Ground-state bootstrap of a Kerr oscillator

A bosonic mode a has, with no cut-off on the number of quanta,
  H = 0.25a†³a³ − a†²a² − 0.1(a†³a + a†a³).
Bound its lowest eigenvalue E₀ on both sides.

Bounds, including derived ones, are rounded outwards (lower ones down, upper ones up). Widths and growth factors come from the printed numbers.

Means are taken in a ground state, averaged over a → −a and complex conjugation, so they are real. The equation of motion is
  [a, H] = 0.75a†²a³ − 0.3a†²a − 2a†a² − 0.1a³
For y(m, n) = ⟨a†ᵐaⁿ⟩, stationarity is the recursion
  0.75(m − n) y(m + 2, n + 2) − 0.1(m − 3n) y(m + 2, n) + 0.25(m − n)(3m + 3n − 11) y(m + 1, n + 1) − 0.1(3m − n) y(m, n + 2) + 0.3n(n − 1) y(m + 1, n − 1) + 0.25(m − n)(m² + mn + n² − 7m − 7n + 6) y(m, n) − 0.3m(m − 1) y(m − 1, n + 1) + 0.1n(n − 2)(n − 1) y(m, n − 2) − 0.1m(m − 2)(m − 1) y(m − 2, n) = 0
Some of its first cases, as ⟨[O, H]⟩ = 0, are
  O = a²: 1.5⟨a†²a⁴⟩ − 0.2⟨a⁴⟩ − 2.5⟨a†a³⟩ − 0.6⟨a†²a²⟩ − 2⟨a²⟩ − 0.6⟨a†a⟩ = 0
  O = a†a³: 1.5⟨a†³a⁵⟩ + 0.5⟨a†²a⁴⟩ − 0.8⟨a†³a³⟩ − 4.5⟨a†a³⟩ − 1.8⟨a†²a²⟩ − 0.6⟨a†a⟩ = 0
  O = a⁴: 3⟨a†²a⁶⟩ − 0.4⟨a⁶⟩ + ⟨a†a⁵⟩ − 1.2⟨a†²a⁴⟩ − 6⟨a⁴⟩ − 3.6⟨a†a³⟩ − 2.4⟨a²⟩ = 0
  O = a†a⁵: 3⟨a†³a⁷⟩ − 0.2⟨a†a⁷⟩ + 7⟨a†²a⁶⟩ − 1.4⟨a†³a⁵⟩ − 5⟨a†a⁵⟩ − 6⟨a†²a⁴⟩ − 6⟨a†a³⟩ = 0
No operator lowers the ground energy, so ⟨O†[H, O]⟩ ≥ 0:
  O = a: −0.75⟨a†³a³⟩ + 0.4⟨a†a³⟩ + 2⟨a†²a²⟩ ≥ 0
  O = a†: 0.75⟨a†³a³⟩ − 0.4⟨a†a³⟩ + 0.25⟨a†²a²⟩ − 0.6⟨a²⟩ − 4⟨a†a⟩ ≥ 0
  O = a†a: 0.4⟨a†a³⟩ ≥ 0
  O = a²: −1.5⟨a†⁴a⁴⟩ + 0.8⟨a†²a⁴⟩ + 2.5⟨a†³a³⟩ + 0.6⟨a†a³⟩ + 2⟨a†²a²⟩ ≥ 0
  O = a†²: 1.5⟨a†⁴a⁴⟩ − 0.8⟨a†²a⁴⟩ + 9.5⟨a†³a³⟩ − 4.6⟨a†a³⟩ + ⟨a†²a²⟩ − 4.8⟨a²⟩ − 23⟨a†a⟩ − 4 ≥ 0

For a short certificate, H equals −7.4 + Σ v†Gv, where the positive pivots of G's Gaussian elimination show that it is a sum of squares:
  v = (a†a, 1), G = [0.2801, −1.2522; −1.2522, 5.648], pivots ≈ 0.28, 0.050
    v†Gv = 0.2801a†²a² − 2.2243a†a + 5.648
  v = (a†a², a†²a, a, a†), G = [0.18535, 0, −0.539525, −0.1614; 0, 0.06465, 0.0614, −0.3225; −0.539525, 0.0614, 1.633, 0.1614; −0.1614, −0.3225, 0.1614, 1.752], pivots ≈ 0.19, 0.065, 0.0042, 0.0016
    v†Gv = 0.25a†³a³ − 0.1(a†³a + a†a³) − 1.2801a†²a² + 2.2243a†a + 1.752
So E₀ ≥ −7.4.

By themselves, squares O†O with O above degree 3 add nothing, since their leading terms can't cancel. They count in the rows that impose both ⟨O†O⟩ ≥ 0 and ⟨O†[H, O]⟩ ≥ 0. The table has the least and greatest ⟨H⟩ that the constraints allow, for all O up to a degree, from exactly checked semidefinite duals. The width between them is relative to 2.77, the best upper bound's gain over the best coherent state, whose energy is about −4.096.

constraints | free moments | lower | upper | width | seconds
squares only | 9 | −6.99 | none | — | 0.02
both, degree 3 | 11 | −6.98 | −0.34 | 2.4 | 0.08
both, degree 4 | 14 | −6.917 | −3.75 | 1.1 | 0.09
both, degree 5 | 17 | −6.914 | −6.09 | 0.30 | 0.1
both, degree 6 | 20 | −6.86360250 | −6.73 | 0.048 | 0.2
both, degree 7 | 23 | −6.86360250 | −6.86360249 | 3.6×10⁻⁹ | 0.7

A trial state with 70 oscillator states gives E₀ ≤ −6.86360249. With constraints left out at degree 6, each bound's distance from the opposite end of the best interval, [−6.86360250, −6.86360249], grows by the factor in brackets:

restriction | lower | upper
O above degree 3 only annihilates | −6.920 (×5.6×10⁶) | −0.42 (×48)
O above degree 3 has at most one creation operator | −6.916 (×5.2×10⁶) | −0.52 (×47)
⟨O†[H, O]⟩ ≥ 0 only to degree 5, stationarity kept | −6.86360250 (×1.0) | −6.23 (×4.7)
⟨O†O⟩ only to degree 5 | −6.914 (×5.0×10⁶) | −6.70 (×1.2)

With ⟨H⟩ at most the trial state's energy, the constraints bound other means, beside uncertified values.

mean of | certified at degree 6 | an optimum with squares only
a†a | [4.18496, 4.18497] | 4.35
a†²a² | [13.82145, 13.82146] | 15.02
a†² + a² | [4.41642, 4.41643] | 4.74

The best coherent state, rounded to a = 1.8, gives E₀ ≤ −4.094. On the Fock states |2⟩, |4⟩, |6⟩, |8⟩,
  H = [−2, −0.4√3, 0, 0; −0.4√3, −6, −0.4√30, 0; 0, −0.4√30, 0, −1.2√14; 0, 0, −1.2√14, 28],
and the vector (0.14, 1, 0.35, 0.04) gives E₀ ≤ −6.8617. The ratio ⟨a†²a²⟩/⟨a†a⟩² is in [0.7891, 0.7892], so the number distribution is narrower than Poisson's.